Freezing one spin at a time: a lower bound for a 15-site piece of the square lattice in the attractive Hubbard model

The sites, with one orbital each, lie on a square grid:

 1   2
 3   4   5   6   7   8
     9  10  11  12  13
        14  15

The 20 nearest-neighbour bonds are 1–2, 3–4–5–6–7–8, 9–10–11–12–13, 14–15, 1–3, 2–4, 4–9, 5–10, 6–11, 7–12, 8–13, 10–14 and 11–15. The Hamiltonian is H = −Σ tᵢⱼhᵢⱼ + U Σ nᵢ↑nᵢ↓, where hᵢⱼ = Σσ (c†ᵢσ cⱼσ + h.c.) hops along a bond. The hopping tᵢⱼ is 0.5 on 5–6, and 1 on the other bonds, with U = −4.

We bound E₀, the lowest energy of this finite lattice model with 14 electrons, from below using only 15×15 matrices.

Bounds are rounded outwards (lower ones down, upper ones up), unless marked “about”. Gaps and percentages come from the printed numbers.

The one-electron levels are ±2.859, ±2.336, ±1.877, ±1.100, ±0.862, ±0.376 and 0 (three times), so 14 free electrons leave an open shell, with two in the three orbitals at 0. Minimizing the one-body part and the interaction separately gives about −46.82. From above, the best determinant found gives −36.198 and a matrix-product state of bond dimension 200 gives E₀ ≤ −37.314, a correlation energy of 1.116.

Every multiplet has a state with seven electrons of each spin. Write H = H↑ + H↓, where H↑ has the up spins' one-body terms and half of the interaction. The down electrons don't move in H↑ (a Falicov–Kimball model), so its minimum is found by freezing them on seven sites, lowering those by 2, and filling the lowest seven levels. H↓ has the same minimum. There are 6,435 patterns, in 4,719 symmetry classes, and all were bounded in interval arithmetic in 0.3 s. These are the lowest eight and the highest two. A bond is cut if just one of its ends holds a frozen electron.

frozen on | equivalent patterns | bonds cut | moving electrons there | energy ≥
{1, 4, 6, 8, 10, 12, 15} | 1 | 20 | 5.78 | −19.5722
{1, 5, 7, 9, 11, 13, 14} | 1 | 18 | 5.71 | −19.3572
{1, 4, 7, 10, 11, 13, 15} | 1 | 17 | 5.71 | −19.3286
{1, 4, 7, 10, 11, 13, 14} | 1 | 17 | 5.72 | −19.3249
{2, 3, 6, 8, 10, 12, 15} | 1 | 18 | 5.74 | −19.2935
{1, 4, 6, 8, 10, 12, 14} | 1 | 18 | 5.73 | −19.2752
{2, 3, 5, 7, 11, 13, 14} | 1 | 18 | 5.75 | −19.2688
{2, 5, 7, 9, 11, 13, 14} | 2 | 18 | 5.73 | −19.2641
{1, 2, 9, 10, 11, 12, 13} | 2 | 9 | 5.11 | −17.8841
{1, 2, 4, 9, 12, 14, 15} | 2 | 9 | 5.31 | −17.8728

With {1, 4, 6, 8, 10, 12, 15} frozen, the filled levels are −4.029, −3.541, −3.127, −2.487, −2.320, −2.068 and −2, and the next is 0.000. No pattern cuts more than its 20 bonds. Before rounding, the filled levels add up to the table's first energy, so E₀ ≥ 2×(−19.5722) = −39.1444. That closes 81% of the distance from −46.82 to the upper bound and leaves 164% of the correlation energy.

Nothing yet makes the frozen and the moving electrons share one density, as the two spins do at Sᶻ = 0 in any multiplet. Adding Σ wᵢ(nᵢ↑ − nᵢ↓) to H↑ and subtracting it from H↓ leaves H unchanged, and keeps the halves mirror images. A moving electron now pays wᵢ and a frozen one −wᵢ. The table gives mean densities per spin and site for the pattern above, each rounded on its own, and tuned values of w, with w₁ = 0.

equivalent sites | frozen | moving | trial state | w
1 | 1 | 0.84 | 0.62 | 0
2, 3 | 0 | 0.13 | 0.28 | 0.2
4 | 1 | 0.78 | 0.61 | −0.03
5 | 0 | 0.13 | 0.30 | −0.01
6 | 1 | 0.84 | 0.56 | −0.06
7 | 0 | 0.18 | 0.44 | 0.05
8 | 1 | 0.85 | 0.55 | −0.07
9 | 0 | 0.13 | 0.30 | 0.05
10 | 1 | 0.79 | 0.60 | −0.11
11 | 0 | 0.21 | 0.44 | 0.04
12 | 1 | 0.83 | 0.56 | −0.09
13 | 0 | 0.16 | 0.45 | 0.02
14 | 0 | 0.15 | 0.43 | 0
15 | 1 | 0.85 | 0.58 | −0.09

lowest patterns now | bonds cut | filled levels' sum ≥ | Σw over the pattern | energy ≥
{1, 4, 6, 8, 10, 12, 15} | 20 | −19.8703 | −0.45 | −19.4203
{2, 5, 7, 9, 11, 13, 14} | 18 | −19.0702 | 0.35 | −19.4202
{2, 3, 5, 7, 11, 13, 14} | 18 | −18.9200 | 0.5 | −19.4200
{2, 3, 7, 9, 11, 13, 14} | 17 | −18.8583 | 0.56 | −19.4183
{1, 5, 7, 9, 11, 13, 14} | 18 | −19.2628 | 0.15 | −19.4128
{2, 3, 5, 7, 9, 11, 13} | 18 | −18.7865 | 0.55 | −19.3365

So E₀ ≥ 2×(−19.4203) = −38.8406, and the gap shrinks by 17%, to 137% of the correlation energy. For other U and electron numbers N the same steps give:

U | N | a lowest pattern at w = 0 | bonds cut | E₀ ≥ | with tuned w | E₀ ≤ (determinant)
0.5 | 14 | {2, 3, 5, 7, 9, 13, 14} | 16 | −17.644 | −17.527 | −17.277
2 | 14 | {2, 3, 5, 7, 9, 13, 14} | 16 | −14.876 | −14.521 | −12.875
4 | 14 | {2, 3, 5, 6, 8, 9, 12} | 15 | −12.449 | −11.896 | −9.022
8 | 14 | {2, 3, 5, 6, 8, 9, 12} | 15 | −9.670 | −9.003 | −5.701
16 | 14 | {2, 3, 5, 6, 8, 9, 12} | 15 | −7.270 | −6.797 | −3.912
−4 | 8 | {1, 4, 7, 11} | 13 | −24.768 | −24.372 | −22.235
−4 | 10 | {1, 4, 7, 11, 13} | 15 | −29.636 | −29.287 | −26.910
−4 | 12 | {1, 4, 7, 11, 13, 14} | 17 | −34.485 | −34.112 | −31.568
−4 | 16 | {2, 3, 5, 7, 9, 11, 13, 14} | 20 | −43.145 | −42.841 | −40.198
−4 | 18 | {2, 3, 5, 6, 8, 9, 10, 12, 15} | 17 | −46.485 | −46.112 | −43.568
−4 | 20 | {2, 3, 5, 6, 8, 9, 10, 12, 14, 15} | 15 | −49.636 | −49.287 | −46.885